Choosing N-representability conditions beyond P, Q and G: 12 electrons in 8 orbitals of the molecule FC1COO1

The molecule C₂H₃FO₂ (SMILES FC1COO1, with its heavy atoms numbered from the left). Bond lengths in Å: O4–O5 1.43; C2–O5 1.41. We keep 12 electrons in 8 atom-centred combinations of RHF/6-31G orbitals, and freeze the other 28. They are 1 = sp(C2→O5), 2 = sp(O5→C2), 3 = sp(O4), 4 = sp(O5), 5 = sp(O4→O5), 6 = sp(O5→O4), 7 = p(O5), 8 = p(O4).

H = Σ h_pq E_pq + ½ Σ (pq|rs)(E_pq E_rs − δ_qr E_ps), where E_pq = a_p†a_q + b_p†b_q, and a and b annihilate up and down electrons. Our bounds are for this finite model, defined by these rounded integrals, with h_pq = h_qp, (pq|rs) = (qp|rs) = (rs|pq) and all others zero. Repulsion integrals under 10 were replaced by their mean field. All energies are in millihartree.
h11 = −4293, h22 = −6879, h33 = −6002, h44 = −6550, h55 = −6270, h66 = −6896, h77 = −6354, h88 = −5739, h12 = −502, h13 = 2, h14 = −204, h15 = −52, h16 = −180, h17 = −5, h23 = 29, h24 = −289, h25 = −135, h26 = −199, h27 = −5, h28 = 3, h34 = 4, h35 = −479, h36 = 36, h37 = 1, h45 = −48, h46 = −388, h47 = 1, h56 = −306, h57 = 2, h67 = 3, h68 = 1, h78 = −88
(11|11) = 772, (11|22) = 523, (11|33) = 236, (11|44) = 367, (11|55) = 285, (11|66) = 410, (11|77) = 415, (11|88) = 263, (22|22) = 1040, (22|33) = 307, (22|44) = 720, (22|55) = 392, (22|66) = 823, (22|77) = 780, (22|88) = 334, (33|33) = 901, (33|44) = 296, (33|55) = 760, (33|66) = 361, (33|77) = 307, (33|88) = 748, (44|44) = 904, (44|55) = 357, (44|66) = 761, (44|77) = 738, (44|88) = 307, (55|55) = 926, (55|66) = 473, (55|77) = 381, (55|88) = 759, (66|66) = 933, (66|77) = 754, (66|88) = 385, (77|77) = 782, (77|88) = 330, (88|88) = 798
(12|12) = 15, (14|14) = 10, (24|24) = 57, (26|26) = 79, (27|27) = 77, (35|35) = 102, (38|38) = 120, (46|46) = 100, (47|47) = 114, (56|56) = 11, (58|58) = 54, (67|67) = 54
(11|12) = 31, (11|13) = −10, (11|14) = −50, (11|24) = 39, (11|35) = 17, (11|36) = −13, (11|46) = −17, (22|12) = 17, (22|16) = 10, (22|24) = 71, (22|25) = 13, (22|26) = 22, (22|35) = 42, (22|36) = −38, (22|45) = 14, (22|46) = −14, (22|56) = −10, (33|16) = 13, (33|25) = −11, (33|26) = 18, (33|35) = −16, (33|36) = 20, (33|45) = −29, (33|46) = 42, (33|56) = −15, (44|12) = −14, (44|14) = 37, (44|16) = 15, (44|24) = −27, (44|25) = 10, (44|26) = −53, (44|35) = 43, (44|36) = −31, (44|45) = 22, (44|46) = −12, (44|56) = −14, (55|16) = 17, (55|26) = 38, (55|34) = −10, (55|35) = 66, (55|36) = 10, (55|45) = −37, (55|46) = 58, (66|14) = 21, (66|16) = 20, (66|24) = 10, (66|25) = 11, (66|26) = 34, (66|34) = −10, (66|35) = 60, (66|36) = −38, (66|45) = 10, (66|46) = 68, (77|14) = 17, (77|16) = 13, (77|24) = 31, (77|25) = 10, (77|35) = 43, (77|36) = −31, (77|45) = 13, (77|46) = 20, (88|16) = 13, (88|26) = 27, (88|35) = 21, (88|36) = 13, (88|45) = −30, (88|46) = 42
(14|24) = −11, (16|46) = 10, (17|47) = 11, (24|46) = −41, (26|46) = 30, (27|47) = 51, (27|67) = 20, (35|36) = −10, (35|46) = 12, (35|56) = 12, (38|58) = 30, (46|56) = 12, (47|67) = 30

How cheaply can we bound the energy E of the lowest singlet to within 0.1? The variational 2-RDM (two-electron reduced density matrix) lower bound, or bootstrap, is a semidefinite program. Its unknowns are the one- and two-body moments (expectation values), and it minimizes ⟨H⟩ under conditions that the true state meets. The moments that it finds, the minimizer, need not be those of any state. They can be taken real, and averaged over spin rotations. We start with the sum rules ⟨N⟩ = 12, ⟨E_pq N⟩ = 12⟨E_pq⟩ and ⟨S²⟩ = 0, and with ⟨O†O⟩ ≥ 0 for every O that removes two electrons (the P condition), adds two (Q) or moves one (G). At each step we try further conditions, going on to larger ones, up to a limit, if none gains much. We shortlist them by their results, and from that list keep the cheapest that meets the target, or else the cheapest that gains at least nine tenths as much as the best.

For orbital 1, say, α1 = a1†a1, β1 = b1†b1, α1′ = 1 − α1, n1 = E11, m1 = 2 − n1, q1 = n1 − 1, S1 is its spin, and z1 and s1 project on zero and single occupation. A configuration lists the number of electrons in each orbital. The upper bound comes from a trial state, here the lowest singlet eigenvector, at −42924.478. Its main configurations, with their weights rounded down, are 11221122 35.3%, 02221122 22.5%, 11220222 10.4%, 11222022 8.0%, 02222022 6.7%, 20221122 6.2%. Numbers are computed in floating point unless they are called proved. Proved bounds are rounded outwards. Unproved energies and gains can be off by 1 in their last digit, as we round them so that they add up. Working uses the printed numbers, an expectation value given without working uses the unrounded moments, and a 0 may be a small number rounded.

Step 1. P, Q and G give −42927.220, which leaves a gap of 2.742. We show a few of the moments, rounded, in units of 10⁻⁴. We mostly pick ones that differ a lot from the trial state's, or that a test below depends on.
moment | meaning | trial state | minimizer
S1·S2 | spin correlation of sp(C2→O5) and sp(O5→C2) | −4059 | −4092
S1·S5 | spin correlation of sp(C2→O5) and sp(O4→O5) | 106 | 177
S1·S6 | spin correlation of sp(C2→O5) and sp(O5→O4) | −158 | −234
S2·S5 | spin correlation of sp(O5→C2) and sp(O4→O5) | −146 | −221
S2·S6 | spin correlation of sp(O5→C2) and sp(O5→O4) | 123 | 202
E14 | an electron from sp(O5) to sp(C2→O5) | −51 | −43
E27² | a pair from p(O5) to sp(O5→C2) | −101 | −140
Against the trial state, the minimizer changes the terms of H that move no electrons by −4.12. Among the others, it saves most on moving an electron from sp(O5) to sp(C2→O5) (−0.32), then a pair from p(O5) to sp(O5→C2) (−0.30), then a pair from sp(O5→C2) to sp(O5→O4) (−0.29).

Erdahl's T1 condition is ⟨O†O + OO†⟩ ≥ 0 for any sum O of products of three annihilators. The three-body terms cancel. T2 is like T1, but for products of a creator followed by two annihilators. The negative eigenvalues of the whole T1 matrix, over spin orbitals, add up to −235 in those units, with most weight on products of the orbitals 112 (9%), 126 (7%), 122 (7%) and 556 (6%). Those of T2 add up to −2233, led by 6†25 (3%), 5†16 (3%), 2†12 (3%) and 6†12 (3%).

Braces limit O to some orbitals. Three sets in braces give the orbitals for each of O's three factors. Doublet or quartet limits O to that spin. The Brillouin conditions are ⟨[H, E_pq]⟩ = 0, which holds in any eigenstate.
A condition's cost is its number of Lagrange multipliers: one for an equation or inequality, and r(r + 1)/2 for each spin block with r rows, which makes 6304 for P, Q and G. Its least eigenvalue is that of its matrix at the current minimizer, in the moments' units, with a row for each distinct product of operators. Its gain is the rise in the bound when we add it and solve again.
To search for good orbitals for a type of condition, we estimate the gains of many choices, solve with up to three of the most promising, and list the best. Other candidates may just take the orbitals of a numbered test. In all we solve with 10 conditions, and list 6.
condition | cost | least eigenvalue | gain
Brillouin conditions | 28 | – | 0.000
doublet T2 on {2,5,6}†{1,5}{1,2,5} | 300 | −9.9 | 0.180
quartet T2 on {1,2,3,6}†{1,5,6}{2,5,6} | 300 | −13 | 0.568
quartet T2 on {1,2,5,6} | 300 | −15 | 0.547
T2 on {1,2,6} | 423 | −8.2 | 0.072
doublet T1 on {1,6}{2,3,4,5}{1,2,3,4,5,6} | 1176 | −14 | 0.301
Nothing comes from the Brillouin conditions, since P, Q and G are the same in any orbitals, so that no rotation of the minimizer can lower its energy. We keep quartet T2 on {1,2,3,6}†{1,5,6}{2,5,6}, and the gap falls to 2.174.

Step 2.
moment | meaning | trial state | minimizer
S1·S5 | spin correlation of sp(C2→O5) and sp(O4→O5) | 106 | 153
S2·S5 | spin correlation of sp(O5→C2) and sp(O4→O5) | −146 | −194
S2·S6 | spin correlation of sp(O5→C2) and sp(O5→O4) | 123 | 169
E24 | an electron from sp(O5) to sp(O5→C2) | 89 | 101
E53 | an electron from sp(O4) to sp(O4→O5) | 234 | 247

The negative eigenvalues of T1 add up to −113, led by 112 (9%), 556 (8%), 122 (6%) and 118 (5%). Those of T2 add up to −1570, led by 5†16 (3%), 2†12 (3%), 6†25 (3%) and 1†12 (2%).

We solve with 10 conditions, and list 6.
condition | cost | least eigenvalue | gain
Brillouin conditions | 28 | – | 0.013
T2 on {2,7} | 39 | −0.06 | 0.000
quartet T2 on {1,2,5,6} | 300 | −4.4 | 0.056
T1 on {1,5}{1,2,4,5}{2,3,4,5,6} | 1008 | −6.6 | 0.088
doublet T1 on {1,5}{1,2,3,4,5}{2,3,4,5,6} | 1176 | −7.7 | 0.103
quartet T2 on {2,3,4,6}†{1,2,5}{2,3,4,5,6} | 1176 | −8.1 | 0.444
The last addition has cut the gain of quartet T2 on {1,2,5,6} from 0.547 to 0.056. We keep quartet T2 on {2,3,4,6}†{1,2,5}{2,3,4,5,6}, and the gap falls to 1.730.

Step 3.
moment | meaning | trial state | minimizer
S1·S5 | spin correlation of sp(C2→O5) and sp(O4→O5) | 106 | 140
S2·S5 | spin correlation of sp(O5→C2) and sp(O4→O5) | −146 | −183
S2·S6 | spin correlation of sp(O5→C2) and sp(O5→O4) | 123 | 158
E24 | an electron from sp(O5) to sp(O5→C2) | 89 | 100
E53 | an electron from sp(O4) to sp(O4→O5) | 234 | 241

The negative eigenvalues of T1 add up to −81, led by 556 (10%), 112 (9%), 566 (9%) and 118 (8%). Those of T2 add up to −1155, led by 5†16 (3%), 2†12 (3%), 6†25 (2%) and 1†12 (2%).

To find the numbered tests, we scan thousands of simple inequalities at the minimizer, and pick a few that it breaks, favouring short ones with a large estimated gain. For contrast, we sometimes add one that it meets.

(1) X = q1 + q2, the electrons in sp(C2→O5) and sp(O5→C2) less 2, takes integer values, so X² ≥ X.
⟨X⟩ = ⟨q1 + q2⟩ = −2427 + 2559 = 132
⟨X²⟩ = ⟨2 − s1 − s2 + 2 q1q2⟩ = 20000 − 5519 − 5468 + 2(−4434) = 145
⟨½X(X − 1)⟩ = ½(145) − ½(132) = 6.5, so it holds. The trial state gives 11.8.

T2′ extends T2 by letting each of its two squares add its own single annihilators, on any of the same orbitals, to O. We can ask that a few orbitals have a positive reduced density matrix, with only the electron numbers and spins that the other orbitals can complete. Its higher moments are new unknowns, shared with any other condition on those orbitals. A density matrix has a row for each allowed state. Higher moments are chosen to make the least eigenvalue as large as possible, even where kept conditions share them.
We solve with 17 conditions, and list 9.
condition | cost | least eigenvalue | gain
quartet T2 on {1,2,5,6} | 300 | −5.8 | 0.056
quartet T2 on {1,2,4,6}†{1,2,5,6}{2,4,5,6} | 820 | −3.7 | 0.201
T1 on {1,5}{1,2,4,5}{2,3,4,5,6} | 1008 | −4.3 | 0.053
density matrices of {1,2,4,6} and {1,2,5,6} | 1014 | −0.86 | 1.013
doublet T1 on {1,2,5}{1,4,5}{2,3,4,5,6} | 1176 | −4.4 | 0.055
T2′ on {2,4,6}†{2,6}{1,2,5,6} | 1201 | −3.6 | 0.165
quartet T2 on {1,2,4,5,6} | 1275 | −8.2 | 0.362
T1 on {1,2,4,5,6,7} | 2695 | −6.0 | 0.163
T2′ on {1,2,3,5,6}†{1,2}{1,2,5,6} | 2810 | −10 | 0.284
We keep the density matrices of {1,2,4,6} and {1,2,5,6}, and the gap falls to 0.717.

Step 4. The unit is now 10⁻⁵.
moment | meaning | trial state | minimizer
m7 | holes in p(O5) | 149 | 206
z7 | p(O5) empty | 71 | 95
m3m7 | holes in sp(O4) times holes in p(O5) | 0 | 80
S5·S7 | spin correlation of sp(O4→O5) and p(O5) | 0 | −13
E24 | an electron from sp(O5) to sp(O5→C2) | 892 | 971
Against the trial state, the minimizer changes the terms of H that move no electrons by −0.68. Among the others, it saves most on moving an electron from sp(O5) to sp(O5→C2) (−0.35), then an electron from sp(O5) to sp(O4→O5) (−0.30), then a pair from p(O5) to sp(O5→C2) (−0.18).

The negative eigenvalues of T1 add up to −357, led by 556 (16%), 112 (10%), 557 (7%) and 567 (6%). Those of T2 add up to −4969, led by 3†67 (2%), 5†12 (2%), 5†56 (2%) and 7†13 (2%).

(2) An odd number of electrons in sp(O4→O5) and p(O4) leaves a net spin. With Y = q5 − m8 and T = S5 + 2 S7 + S8, Y + 2Tz is odd, so its square is at least 1, and averaging over rotations gives 3Y² + 4T² ≥ 3.
⟨Y²⟩ = ⟨1 + m8 − s5 + 2 z8 − 2 q5m8⟩ = 100000 + 124 − 65137 + 2(50) − 2(122) = 34843
⟨T²⟩ = ⟨¾ s5 + 3 s7 + ¾ s8 + 4 S5·S7 + 2 S5·S8 + 4 S7·S8⟩ = ¾(65137) + 3(16) + ¾(24) + 4(−13) + 2(−1) + 4(−9) ≈ 48829
⟨3Y² + 4T² − 3⟩ = 3(34843) + 4(48829) − 300000 = −155, which is impossible. The trial state gives 10.7.

We solve with 13 conditions, and list 9.
condition | cost | least eigenvalue | gain
(2) for every choice of orbitals | 168 | – | 0.007
quartet T2 on {1,2,4,5,6} | 1275 | −12 | 0.034
T2 on {5,6,7,8} | 2380 | −9.2 | 0.013
T2′ on {2,5,7,8} | 2928 | −6.7 | 0.013
T2′ on {1,2,3,4,6}†{1,5,6}{1,2,5,6} | 4293 | −28 | 0.138
T1 on {2,3,4,5,6,7,8} | 6958 | −40 | 0.083
T2 on {1,2,4,5,6} | 9150 | −23 | 0.060
all of T1 | 15792 | −47 | 0.159
T2′ on {1,2,4,5,6}†{1,3,5,6}{1,2,3,4,5,6} | 17363 | −47 | 0.290
We keep T2′ on {1,2,4,5,6}†{1,3,5,6}{1,2,3,4,5,6}, and the gap falls to 0.427.

Step 5.
moment | meaning | trial state | minimizer
m7 | holes in p(O5) | 149 | 200
z7 | p(O5) empty | 71 | 92
q6m7 | excess electrons in sp(O5→O4) times holes in p(O5) | 93 | 183
S5·S7 | spin correlation of sp(O4→O5) and p(O5) | 0 | −14
E27² | a pair from p(O5) to sp(O5→C2) | −1012 | −1190

The negative eigenvalues of T1 add up to −280, led by 556 (19%), 112 (9%), 566 (7%) and 355 (5%). Those of T2 add up to −3287, led by 8†67 (3%), 7†58 (2%), 7†18 (2%) and 7†57 (2%).

(3) This tests the amplitude for moving an electron from p(O5) to p(O4) with the T2 operators u = b7†a5a7 and v = b7†a5a8, writing (u,v) for ⟨u†v + vu†⟩.
(u,u) = ⟨α5α7β7′ + α5′α7′β7⟩ = ⟨½ m7 − z7 + ⅔ S5·S7⟩ = ½(200) − 92 + ⅔(−14) ≈ −1.3, which is already impossible
(v,v) = ⟨α5β7′α8 + α5′β7α8′⟩ = ⟨¼ m7 + ¼ m8 + ¼ q5m7 − ¼ q5m8 − ¼ m7m8 + ⅓ S5·S7 + ⅓ S5·S8 + ⅓ S7·S8⟩ = ¼(200) + ¼(140) + ¼(66) − ¼(138) − ¼(62) + ⅓(−14) + ⅓(−1) + ⅓(−8) ≈ 44
(u,v) = ⟨−a8†a7 + a8†a7α5 + a8†a7β7′⟩ = ⟨−⅓ E87 + ½ E87m7 + ⅙ E87q5 − ⅙ E57E85⟩ = −⅓(72) + ½(40) + ⅙(67) − ⅙(−73) ≈ 19.3
For O = 3u − v, (O,O) = 9(−1.3) + 44 − 6(19.3) = −83.5, which is impossible. The trial state gives 12.3.

(4) W = 3 S5·S7 + 2 S7·S8 vanishes unless p(O5) has an unpaired electron. If only orbital 5 has one too, W ≥ −9/4, and if only 8 has, W ≥ −3/2. If both have, W is 5/4 in the quartet and −5/4 ± ½√7 in the doublets. So, rounding down, W ≥ −(21/8) s7.
⟨(21/8) s7 + 3 S5·S7 + 2 S7·S8⟩ = (21/8)(16) + 3(−14) + 2(−8) = −16, which is impossible. The trial state gives 8.8.

We solve with 10 conditions, and list 8.
condition | cost | least eigenvalue | gain
(3) with any coefficients | 3 | −8.9 | 0.016
Brillouin conditions | 28 | – | 0.005
(4) for every choice of orbitals | 336 | – | 0.004
density matrix of {1,5,7,8} | 507 | −1.3 | 0.060
T2 on {5,6,7,8} | 2380 | −12 | 0.020
doublet T2 on {1,5,6,7,8}†{2,7,8}{1,2,5,6,7} | 8515 | −31 | 0.033
all of T1 | 15792 | −43 | 0.093
quartet T2 | 25200 | −27 | 0.130
The last addition has raised the gain of T2 on {5,6,7,8} from 0.013 to 0.020. We keep quartet T2, and the gap falls to 0.297.

Step 6. The unit is now 10⁻⁴.
moment | meaning | trial state | minimizer
m7 | holes in p(O5) | 15 | 18
q1q6 | excess electrons in sp(C2→O5) times excess electrons in sp(O5→O4) | 252 | 263
S1·S5 | spin correlation of sp(C2→O5) and sp(O4→O5) | 106 | 103
E24 | an electron from sp(O5) to sp(O5→C2) | 89 | 91
E27² | a pair from p(O5) to sp(O5→C2) | −101 | −115

The negative eigenvalues of T1 add up to −9, led by 556 (31%), 112 (26%), 566 (12%) and 122 (4%). Those of T2 add up to −39, led by 5†56 (8%), 7†77 (4%), 1†12 (3%) and 5†55 (3%).

condition | cost | least eigenvalue | gain
Brillouin conditions | 28 | – | 0.001
doublet T1 | 14196 | −2.3 | 0.061
all of T1 | 15792 | −2.3 | 0.061
doublet T2 on {1,2,4,5,6,8}†{1,2,3,4,5,6}{1,2,3,4,5,6,8} | 41616 | −0.47 | 0.014
We keep doublet T1, and the gap falls to 0.236.

Step 7. The unit is now 10⁻⁵.
moment | meaning | trial state | minimizer
m8 | holes in p(O4) | 99 | 123
q1m8 | excess electrons in sp(C2→O5) times holes in p(O4) | −9 | 21
q6m7 | excess electrons in sp(O5→O4) times holes in p(O5) | 93 | 135
E27² | a pair from p(O5) to sp(O5→C2) | −1012 | −1084
E58² | a pair from p(O4) to sp(O4→O5) | −1817 | −1908
Against the trial state, the minimizer changes the terms of H that move no electrons by −0.304. Among the others, it saves most on moving a pair from p(O5) to sp(O5→C2) (−0.056), then a pair from p(O4) to sp(O4→O5) (−0.049), then an electron from sp(O5) to sp(O5→C2) (−0.047).

The whole T1 matrix has hardly any negative part. The negative eigenvalues of T2 add up to −229, led by 7†77 (6%), 5†56 (5%), 1†12 (3%) and 2†12 (2%).

condition | cost | least eigenvalue | gain
Brillouin conditions | 28 | – | 0.000
all of T1 | 15792 | 0 | 0.000
T2′ on {1,2,3,4,5,6,7,8}†{2,5,8}{1,2,3,4,5,6,8} | 46600 | −7.1 | 0.048
We keep T2′ on {1,2,3,4,5,6,7,8}†{2,5,8}{1,2,3,4,5,6,8}, and the gap falls to 0.188.

In one more step we solve with 3 conditions, but the one that we would keep narrows the gap by only 2%. We stop without it.

These seven additions cost 105849, and fall short of the target. Leaving out each addition in turn would lose 0.000, 0.000, 0.022, 0.018, 0.032, 0.063 and 0.048. For comparison, P, Q and G would leave 1.908 with all of T1 at a cost of 15792, or 0.054 with all of T2′ at a cost of 164856.

For the conditions that we kept, the Lagrange multipliers write H as a constant plus terms with nonnegative expectation values (a sum-of-squares certificate, too long to print). Rounding them and the trial state, checking in exact arithmetic and rounding the result outwards proves −42924.666 ≤ E ≤ −42924.477.
Evaluating the certificate in the trial state shows where the remaining gap is, rounded so as to add up: 0.012 in Q, 0.045 in G, 0.015 in the density matrices of {1,2,4,6} and {1,2,5,6}, 0.022 in T2′ on {1,2,4,5,6}†{1,3,5,6}{1,2,3,4,5,6}, 0.032 in quartet T2, 0.015 in doublet T1 and 0.047 in T2′ on {1,2,3,4,5,6,7,8}†{2,5,8}{1,2,3,4,5,6,8}. The other conditions have under 0.001 each.